Where are the electrons of Gd⁸⁺?

The gadolinium ion Gd⁸⁺ has 56 electrons and a fixed nucleus, with H = Σᵢ(−½∇ᵢ² − 64/rᵢ) + W (continuum, nonrelativistic, atomic units), where W sums 1/rᵢⱼ over 1540 pairs. Let n count the electrons within R of the nucleus. Bound ⟨n⟩ in an exact ground state, of energy E, for R = 0.032, 0.11, 0.35, 0.76 and 1.6 bohr.

Bounds are rounded outwards (lower ones down, upper ones up). The gap and percentages come from the printed numbers.

The Hartree–Fock determinant [Kr] 4d¹⁰ 4f⁶ 5s² 5p² ⁹G gives E ≤ −10803. So for any number t, a lower bound L on H + tn gives, in the ground state, t⟨n⟩ ≥ L − E ≥ L + 10803. Smearing the 56 electrons to Gaussians of width s lowers their repulsion, and their difference from a screening charge (charges q shaped like exp(−r²/a²)) has a positive Coulomb energy. Dropping that square gives Onsager's inequality W ≥ Σᵢu(rᵢ) − D, with u(r) = maxₛ[Σq erf(r/√(a² + s²))/r − 1/(√(2π)s)] and D = ΣΣqq′/√(π(a² + a′²)). That leaves independent electrons, whose lowest levels we add up. At t = 0, (q, a) = (1.9, 0.024), (6.5, 0.072), (17.7, 0.19), (29.3, 0.58) gives D ≤ 3997.83 (the unrounded sum of self-energies near 60.0, 234, 658, 590 and cross terms near 184, 198, 108, 639, 368, 959). At a few radii, with one term for each Gaussian and the smeared electron's self-energy last, adding the terms as rounded:

r | best s | u(r) | screened charge 64 − ru
0.01 | 0.016 | 71 + 99 + 105 + 57 − 25 = 307 | 60.9
0.03 | 0.021 | 52 + 93 + 104 + 57 − 19 = 287 | 55.4
0.1 | 0.042 | 18.9 + 59.2 + 94.3 + 56.3 − 9.5 = 219.2 | 42.1
0.3 | 0.098 | 6.3 + 21.7 + 56.2 + 51.7 − 4.1 = 131.8 | 24.5
1 | 0.32 | 1.90 + 6.50 + 17.70 + 28.34 − 1.25 = 53.19 | 10.8
3 | 1.3 | 0.63 + 2.16 + 5.89 + 9.74 − 0.31 = 18.11 | 9.7

Lower bounds on the filled levels of −½∇² − 64/r + u are 1s² −1755.13, 2s² −286.59, 2p⁶ −274.30, 3s² −67.53, 3p⁶ −61.79, 3d¹⁰ −50.78, 4s² −17.22, 4p⁶ −14.91, 4d¹⁰ −10.68, 5s² −5.99, 4f⁸ −5.35, so E ≥ −7028.32 − 3997.83 ≥ −11027. That gap, 224 or 2.1% of the upper bound's size, gets divided by t, so t can't be small, while a large t distorts the atom.

The term tn is a barrier of radius R for t > 0, which bounds the count from below, and a well for t < 0, which bounds it from above. The screening is refitted each time. The table has the best t tried from a round series, and, if that gives information, a smaller and a larger one.

R | t | L | count
0.032 | 500 | −10079 | ≥ 1.4
0.032 | 1000 | −9251 | ≥ 1.5
0.032 | 2000 | −8062 | ≥ 1.3
0.032 | −300 | −11655 | ≤ 2.9
0.032 | −700 | −12576 | ≤ 2.6
0.032 | −1500 | −14820 | ≤ 2.7
0.11 | 100 | −10108 | ≥ 6.9
0.11 | 200 | −9309 | ≥ 7.4
0.11 | 500 | −7814 | ≥ 5.9
0.11 | −70 | −11739 | ≤ 13.4
0.11 | −150 | −12637 | ≤ 12.3
0.11 | −300 | −14621 | ≤ 12.8
0.35 | 30 | −10200 | ≥ 20.1
0.35 | 70 | −9236 | ≥ 22.3
0.35 | 150 | −8111 | ≥ 17.9
0.35 | −20 | −11621 | ≤ 40.9
0.35 | −50 | −12638 | ≤ 36.7
0.35 | −100 | −14718 | ≤ 39.2
0.76 | 15 | −10395 | ≥ 27.2
0.76 | 30 | −9887 | ≥ 30.5
0.76 | 70 | −8735 | ≥ 29.5
0.76 | −700 | −50037 | ≤ 56.1 (no information)
1.6 | 15 | −10287 | ≥ 34.4
1.6 | 30 | −9697 | ≥ 36.8
1.6 | 70 | −8534 | ≥ 32.4
1.6 | −500 | −39023 | ≤ 56.5 (no information)

For the barrier of height 1000 and radius 0.032, (q, a) = (1.6, 0.028), (7.3, 0.082), (17.1, 0.2), (29.4, 0.58) gives D ≤ 3859.64 and, per electron, the lower bounds 1s² −1086.79, 2p⁶ −249.48, 2s² −232.86, 3s² −57.05, 3p⁶ −56.39, 3d¹⁰ −52.64, 4s² −14.73, 4p⁶ −13.62, 4d¹⁰ −10.98, 4f¹⁰ −5.50, so H + tn ≥ −5391.00 − 3859.64 ≥ −9251. Hence ⟨n⟩ ≥ (−9251 + 10803)/1000 ≥ 1.5.

For the well of depth 700 and radius 0.032, (q, a) = (2.2, 0.023), (6.4, 0.065), (18.5, 0.19), (28, 0.6) gives D ≤ 4090.47 and, per electron, the lower bounds 1s² −2301.18, 2p⁶ −312.96, 2s² −310.03, 3s² −72.61, 3p⁶ −70.48, 3d¹⁰ −50.15, 4s² −19.03, 4p⁶ −17.53, 4d¹⁰ −11.17, 5s² −6.55, 4f⁸ −5.93, so H + tn ≥ −8485.26 − 4090.47 ≥ −12576. Hence ⟨n⟩ ≤ (−12576 + 10803)/(−700) ≤ 2.6.

Taking the best rows, and that the count lies between 0 and 56:

R | subshells with ⟨r⟩ < R | determinant's count | certified count | enclosed charge 64 − ⟨n⟩
0.032 | 1s | 2.0 | 1.5 to 2.6 | 61.4 to 62.5
0.11 | 1s 2s 2p | 9.6 | 7.4 to 12.3 | 51.7 to 56.6
0.35 | 1s 2s 2p 3s 3p 3d | 28.2 | 22.3 to 36.7 | 27.3 to 41.7
0.76 | 1s 2s 2p 3s 3p 3d 4s 4p 4d 4f | 45.9 | 30.5 to 56.0 | 8.0 to 33.5
1.6 | 1s 2s 2p 3s 3p 3d 4s 4p 4d 4f 5s 5p | 54.8 | 36.8 to 56.0 | 8.0 to 27.2

The intervals span 55%, 51%, 51%, 56% and 35% of the determinant's counts. On average at most 19.2 electrons lie beyond 1.6 bohr.